Boundary terms in a cluster bound for the depleted Kondo model on the chain at n = 13/8

Spin-½ electrons move on an infinite one-dimensional lattice with sites A and B in each cell. Each site i of kind B also has a localized spin ½, labelled i′. Each cell's bonds, with the far end's cell offset in brackets, are A–B, B–A(1). Each site has two bonds.

  H = −Σ_bonds t T_ij + Σ_sites J_K S_i·S_i′,

with T_ij = Σ_σ (c†_iσ c_jσ + h.c.), n_i = n_i↑ + n_i↓ and S_i the spin at i. Here t = 1; J_K = 0 on A; J_K = 0.5 on B. There are n = 13/8 electrons per site, or 13/4 per cell, and e is the ground-state energy per site.

Take the cluster A0 B0 A1 B1, with sites numbered 1 to 4 in that order. Sites are named by position, so B1 is site B of cell 1. Which equalities between the means of equivalent operators raise its lower bound on e most, starting from equal weights?

Bounds are rounded outwards (lower ones down, upper ones up). Gaps and percentages come from the printed numbers.

Averaging a ground state over the lattice's symmetries keeps its energy and gives equivalent terms equal means. So if a cluster operator h has the same total coefficient, for each type of term, as one cell of H − μ Σ n_i, then 2e − 3.25μ = ⟨h⟩, which is at least the lowest level λ of h over all sectors of particle number and Sᶻ. Each bound has its own best μ, and a cluster's means refer to a mixture of the lowest states of h with the right density. The cluster has the bonds 12 23 34. Equal weights give
  h = −(2/3)(T_12 + T_23 + T_34) + 0.25(S_2·S_2′ + S_4·S_4′) − μ[0.5(n_1 + n_2 + n_3 + n_4)],
and e ≥ −0.8319 at μ ≈ 2.03. The largest sector has 104 states. Some of the means that should agree are (uncertified)
  S_2·S_2′ −0.183, S_4·S_4′ −0.048;
  T_12 0.678, T_23 1.077, T_34 0.654;
  n_1 1.797, n_3 1.479;
  n_2 1.434, n_4 1.791.

Upper bounds come from trial states. Uncorrelated sites, filled at random so as to minimize just the on-site terms, have energy −9/64. A Fermi sea among frozen local spins (hardly any net spin) gives e ≤ −0.7097. Matrix-product states of bond dimension 16, 40 and 100 give e ≤ −0.7150, −0.7167 and −0.7177. A gap is the distance from a lower bound to −0.7177, relative to the energy −9/64 + 0.7177 ≈ 0.5771 gained over the uncorrelated sites.

If operators F and G are equivalent in the lattice, a multiple of F − G may be added to h, and the best one forces ⟨F⟩ = ⟨G⟩. We write d_i = n_i↑ n_i↓, X_ij = Σ_σ (c†_iσ c_jσ + h.c.) n_i,−σ, Y_ij = Σ_σ (c†_iσ c_jσ + h.c.)(n_i,−σ − n_j,−σ)², S_ij = ½ c†_i σ c_j + h.c. (σ being the Pauli matrices) and R_kij = c†_k↑ c†_k↓ (c_i↓ c_j↑ + c_j↓ c_i↑) + h.c. For the five types of operator whose means disagree most, among simple ones on up to three orbitals, imposing just the most violated relation gives
  n_4 T_23 − n_2 T_34, with mean 0.911: e ≥ −0.8132;
  n_1 T_23 − n_3 T_12, with mean 0.864: e ≥ −0.8146;
  n_3 n_4 − n_2 n_3, with mean 0.634: e ≥ −0.8136;
  n_3 d_4 − n_3 d_2, with mean 0.528: e ≥ −0.8151;
  d_4 T_23 − d_2 T_34, with mean 0.488: e ≥ −0.8135.
Each step below makes such trials and keeps the best, reoptimizing all coefficients. An arrow is a translation, and ~ another symmetry.
step | F | G | their sites | ⟨F⟩, ⟨G⟩ before | both after | lower bound | its rise as a share of the starting gap
1 | n_4 T_23 | n_2 T_34 | B1 B0 A1 ~ B0 A1 B1 | 2.048, 1.137 | 1.699 | −0.8132 | 16%
2 | n_1 n_2 | n_2 n_3 | A0 B0 ~ B0 A1 | 2.939, 2.164 | 2.525 | −0.7777 | 31%
3 | S_2′·S_12 | S_2′·S_23 | B0 A0 ~ B0 A1 | 0.323, 0.188 | 0.178 | −0.7723 | 4.7%
4 | R_312 | R_123 | A1 A0 B0 ~ A0 B0 A1 | −0.108, −0.123 | −0.113 | −0.7721 | 0.2%
5 | S_2·S_4′ | S_2′·S_4 | B0 B1 ~ B0 B1 | −0.025, −0.042 | −0.034 | −0.7721 | 0%
6 | n_2 S_1·S_2′ | n_4 S_3·S_4′ | B0 A0 → B1 A1 | −0.127, −0.154 | −0.136 | −0.7720 | 0.1%
7 | X_12 | X_34 | A0 B0 → A1 B1 | 0.636, 0.618 | 0.623 | −0.7718 | 0.2%
8 | n_3 T_12 | n_1 T_23 | A1 A0 B0 ~ A0 B0 A1 | 1.371, 1.362 | 1.363 | −0.7717 | 0.1%
9 | d_4 S_2′·S_4′ | d_2 S_2′·S_4′ | B1 B0 ~ B0 B1 | −0.064, −0.070 | −0.068 | −0.7716 | 0.1%
10 | n_3 S_2·S_2′ | n_3 S_4·S_4′ | A1 B0 ~ A1 B1 | −0.213, −0.230 | −0.219 | −0.7716 | 0%
11 | n_2 S_3·S_4′ | n_4 S_2′·S_3 | B0 A1 B1 ~ B1 B0 A1 | −0.117, −0.120 | −0.118 | −0.7715 | 0.1%
12 | Y_23 | Y_34 | B0 A1 ~ A1 B1 | 0.237, 0.233 | 0.237 | −0.7715 | 0%

Steps 1, 2, 3, 4, 5, 6, 7, 8, 9, 10, 11 and 12 bring in operators that h did not contain. Rounded to three decimals, the final certificate, at μ = 1.889, adds to h
  0.113(n_4 T_23 − n_2 T_34) + 0.311(n_1 n_2 − n_2 n_3) + 0.27(S_2′·S_12 − S_2′·S_23) + 0.162(R_312 − R_123) + 0.025(S_2·S_4′ − S_2′·S_4) + 0.097(n_2 S_1·S_2′ − n_4 S_3·S_4′) + 0.095(X_12 − X_34) + 0.055(n_3 T_12 − n_1 T_23) + 0.05(d_4 S_2′·S_4′ − d_2 S_2′·S_4′) + 0.006(n_3 S_2·S_2′ − n_3 S_4·S_4′) + 0.095(n_2 S_3·S_4′ − n_4 S_2′·S_3) + 0.035(Y_23 − Y_34).
With 0, 1, 2, … electrons the lowest levels are about 0.00, −2.09, −4.17, −6.03, −7.23, −7.50, −7.682, −7.682, −7.56. The proved minimum gives e ≥ [−7.6821 + 1.889 × 3.25]/2 ≥ −0.7715.

Optimizing the weights of H's terms imposes 5 relations and gives −0.7723. Whole families (on any orbitals, primed or not), with P_ij = c†_i↑ c†_i↓ c_j↓ c_j↑ + h.c., add to that:
family | more relations | lower bound | share of that gap closed
+ d_k S_i·S_j | 12 | −0.7716 | 1.3%
+ n_k S_i·S_j | 12 | −0.7716 | 1.3%
+ S_k·S_ij | 6 | −0.7718 | 0.9%
+ S_i·S_j | 5 | −0.7718 | 0.9%
+ X_ij | 6 | −0.7720 | 0.5%
+ Y_ij | 2 | −0.7720 | 0.5%
+ n_i d_j | 6 | −0.7720 | 0.5%
+ d_i d_j | 2 | −0.7721 | 0.4%
+ d_i | 2 | −0.7721 | 0.4%
+ P_ij | 2 | −0.7721 | 0.4%
+ n_i n_j | 2 | −0.7722 | 0.2%
+ the families on up to two orbitals together | 27 | −0.7715 | 1.5%
+ the families on up to three orbitals together | 63 | −0.7713 | 1.8%
The first eight families' largest mismatches at the optimized weights are d_4 S_3·S_4′ −0.071 against d_2 S_1·S_2′ −0.086; n_4 S_3·S_4′ −0.135 against n_2 S_1·S_2′ −0.174; S_2′·S_12 0.202 against S_4′·S_34 0.179; S_3·S_4′ −0.064 against S_1·S_2′ −0.087; X_34 0.632 against X_12 0.608; Y_12 0.254 against Y_34 0.221; n_2 d_1 1.024 against n_4 d_3 1.001; d_1 d_2 0.377 against d_3 d_4 0.362.
The families n_k T_ij, R_kij and d_k T_ij, with six relations in all, gain next to nothing alone and have no row. The last row took 0.3 s from a warm start, and the twelve chosen relations reach 99.7% of its gain over their starting point.

The gap 0.0536 of the best bound splits among the terms of H by the difference of their uncertified means:
term | coefficient per site | mean in the bound | in the best trial state | part of the gap
S_i·S_i′ on B | 0.25 | −0.1111 | −0.0977 | 0.0034
T_ij | −1 | 0.7435 | 0.6934 | 0.0501
These approximate parts add up to 0.0535.

Result: −0.7713 ≤ e ≤ −0.7177, a gap of 9.3%. The lower bound comes from adding the families on up to three orbitals together, by a separate certificate that is not shown. The best mean-field energy found, −0.7097, is too high by 0.0080 to 0.0616.